Quantum Max Cut on a graph with 14 vertices and 26 edges

On 14 qubits, hᵢⱼ = (1 − SWAPᵢⱼ)/2 projects on a singlet. Bound the top eigenvalue λ of Σ hᵢⱼ over the 26 edges 1–2, 1–3, 1–13, 2–3, 2–4, 3–4, 3–14, 4–5, 4–9, 5–6, 5–7, 5–13, 6–7, 6–8, 7–8, 7–10, 8–9, 9–10, 9–11, 10–11, 10–12, 11–12, 11–14, 12–13, 12–14, 13–14.

Bounds are rounded outwards (lower ones down, upper ones up). Percentages come from the printed bounds, and the share of λ that the matching achieves is rounded down.

Any state's score bounds λ from below. A maximum cut, {1,4,5,8,10,12,14} | {2,3,6,7,9,11,13}, misses 2–3, 4–5, 6–7, 9–11, 10–12, 12–14, and scores 20/2 as a product state. Singlets on the matching 1–13, 2–4, 3–14, 5–7, 6–8, 9–11, 10–12 leave 1/4 on the other edges, and score 7 + 19/4 = 11.75.

From above, a star of d edges has Σh ≤ (d+1)/2, so the positive parts of 2⟨h⟩ − 1 form a fractional matching. Its dual, yᵢ + yⱼ ≥ 1 with y = 1/2 on every vertex, gives λ ≤ (26 + 7)/2 = 16.5.

Squares of Hermitian operators are nonnegative, and expand by h² = h and {hᵢⱼ, hᵢₖ} = (hᵢⱼ + hᵢₖ − hⱼₖ)/2. Images are under (1 8)(2 6)(3 7)(4 5)(9 13)(10 14)(11 12).
  (6 − 4h₁,₂ − 2h₁,₃ − 3h₁,₁₃)² = 36 − 22h₁,₂ − 13h₁,₃ − 18h₁,₁₃ − 4h₂,₃ − 6h₂,₁₃ − 3h₃,₁₃, weight 6, 2 images
  (7 − 3(h₁,₃ + h₂,₃ + h₃,₄) − 4h₃,₁₄)² = 49 − 18(h₁,₃ + h₂,₃ + h₃,₄) − 22h₃,₁₄ − 4.5(h₁,₂ + h₁,₄ + h₂,₄) − 6(h₁,₁₄ + h₂,₁₄ + h₄,₁₄), weight 4, 2 images
  (7 − 4h₂,₄ − 3h₃,₄ − 2(h₄,₅ + h₄,₉))² = 49 − 26h₂,₄ − 21h₃,₄ − 15(h₄,₅ + h₄,₉) − 6h₂,₃ − 4(h₂,₅ + h₂,₉) − 3(h₃,₅ + h₃,₉) − 2h₅,₉, weight 10, 2 images
  (5 − 2(h₉,₁₁ + h₁₀,₁₁ + h₁₁,₁₄) − 3h₁₁,₁₂)² = 25 − 9(h₉,₁₁ + h₁₀,₁₁ + h₁₁,₁₄) − 12h₁₁,₁₂ − 2(h₉,₁₀ + h₉,₁₄ + h₁₀,₁₄) − 3(h₉,₁₂ + h₁₀,₁₂ + h₁₂,₁₄), weight 10, 2 images
  (6 − 3(h₁,₁₃ + h₁₂,₁₃) − 2(h₅,₁₃ + h₁₃,₁₄))² = 36 − 16.5(h₁,₁₃ + h₁₂,₁₃) − 12(h₅,₁₃ + h₁₃,₁₄) − 3(h₁,₅ + h₁,₁₄ + h₅,₁₂ + h₁₂,₁₄) − 4.5h₁,₁₂ − 2h₅,₁₄, weight 11, 2 images
  (9 − 5h₃,₁₄ − 4h₁₁,₁₄ − 3(h₁₂,₁₄ + h₁₃,₁₄))² = 81 − 40h₃,₁₄ − 34h₁₁,₁₄ − 27(h₁₂,₁₄ + h₁₃,₁₄) − 10h₃,₁₁ − 7.5(h₃,₁₂ + h₃,₁₃) − 6(h₁₁,₁₂ + h₁₁,₁₃) − 4.5h₁₂,₁₃, weight 5, 2 images
  (3 − 2(h₁,₂ + h₁,₃ + h₂,₃))² = 9 − 6(h₁,₂ + h₁,₃ + h₂,₃), weight 23, 2 images
The weighted sum is ≥ 0, with constant 2×6×36 + 2×4×49 + 2×10×49 + 2×10×25 + 2×11×36 + 2×5×81 + 2×23×9 = 4320. Dropping non-edges, each coefficient of −h should reach 288:
  1–2, 6–8: 6×22 + 4×4.5 + 23×6 = 288
  1–3, 7–8: 6×13 + 4×18 + 23×6 = 288
  1–13, 8–9: 6×18 + 11×16.5 = 289.5
  2–3, 6–7: 6×4 + 4×18 + 10×6 + 23×6 = 294
  2–4, 5–6: 4×4.5 + 10×26 = 278, short by 10 each
  3–4, 5–7: 4×18 + 10×21 = 282, short by 6 each
  3–14, 7–10: 4×22 + 5×40 = 288
  4–5: 2×10×15 = 300
  4–9, 5–13: 10×15 + 11×12 = 282, short by 6 each
  9–10, 13–14: 10×2 + 11×12 + 5×27 = 287, short by 1 each
  9–11, 12–13: 10×9 + 11×16.5 + 5×4.5 = 294
  10–11, 12–14: 10×9 + 10×3 + 11×3 + 5×27 = 288
  10–12, 11–14: 10×3 + 10×9 + 5×34 = 290
  11–12: 2×10×12 + 2×5×6 = 300
Since h ≤ 1, λ ≤ (4320 + 46)/288 < 15.1598.

Diagonalization certifies 13.5388 ≤ λ ≤ 13.5389. Measured from the lower end, the stars are 22% off and these squares 12%. At level k of a hierarchy, a semidefinite program finds the best sum of squares of degree-k polynomials in Paulis or swaps:
  Pauli level 1 (49 moments): λ ≤ 18.1637, 34% off
  swap level 1 (1582 moments, 2 s): λ ≤ 13.9868, 3.3% off
  Pauli level 2 (1582 moments, 3 s): λ ≤ 13.6984, 1.2% off

Uncertified ⟨h⟩ at swap level 1 (in brackets, the top eigenstate), for one edge of each symmetry class: 0.63 (0.55) on 1–2, 0.60 (0.72) on 1–3, 0.62 (0.60) on 1–13, 0.22 (0.08) on 2–3, 0.74 (0.85) on 2–4, 0.49 (0.51) on 3–4, 0.68 (0.66) on 3–14, 0.45 (0.35) on 4–5, 0.52 (0.37) on 4–9, 0.52 (0.70) on 9–10, 0.59 (0.51) on 9–11, 0.25 (0.12) on 10–11, 0.61 (0.52) on 10–12, 0.57 (0.78) on 11–12. The relaxation puts 24.010 on the 78 pairs within {1…5,7…14}, where a total spin ≥ 1/2 allows (13 − 1)(13 + 3)/8 = 24. That constraint with its symmetry images gains almost nothing.

By the printed squares alone, the matching achieves 11.75/15.1598 ≥ 77.5% of λ.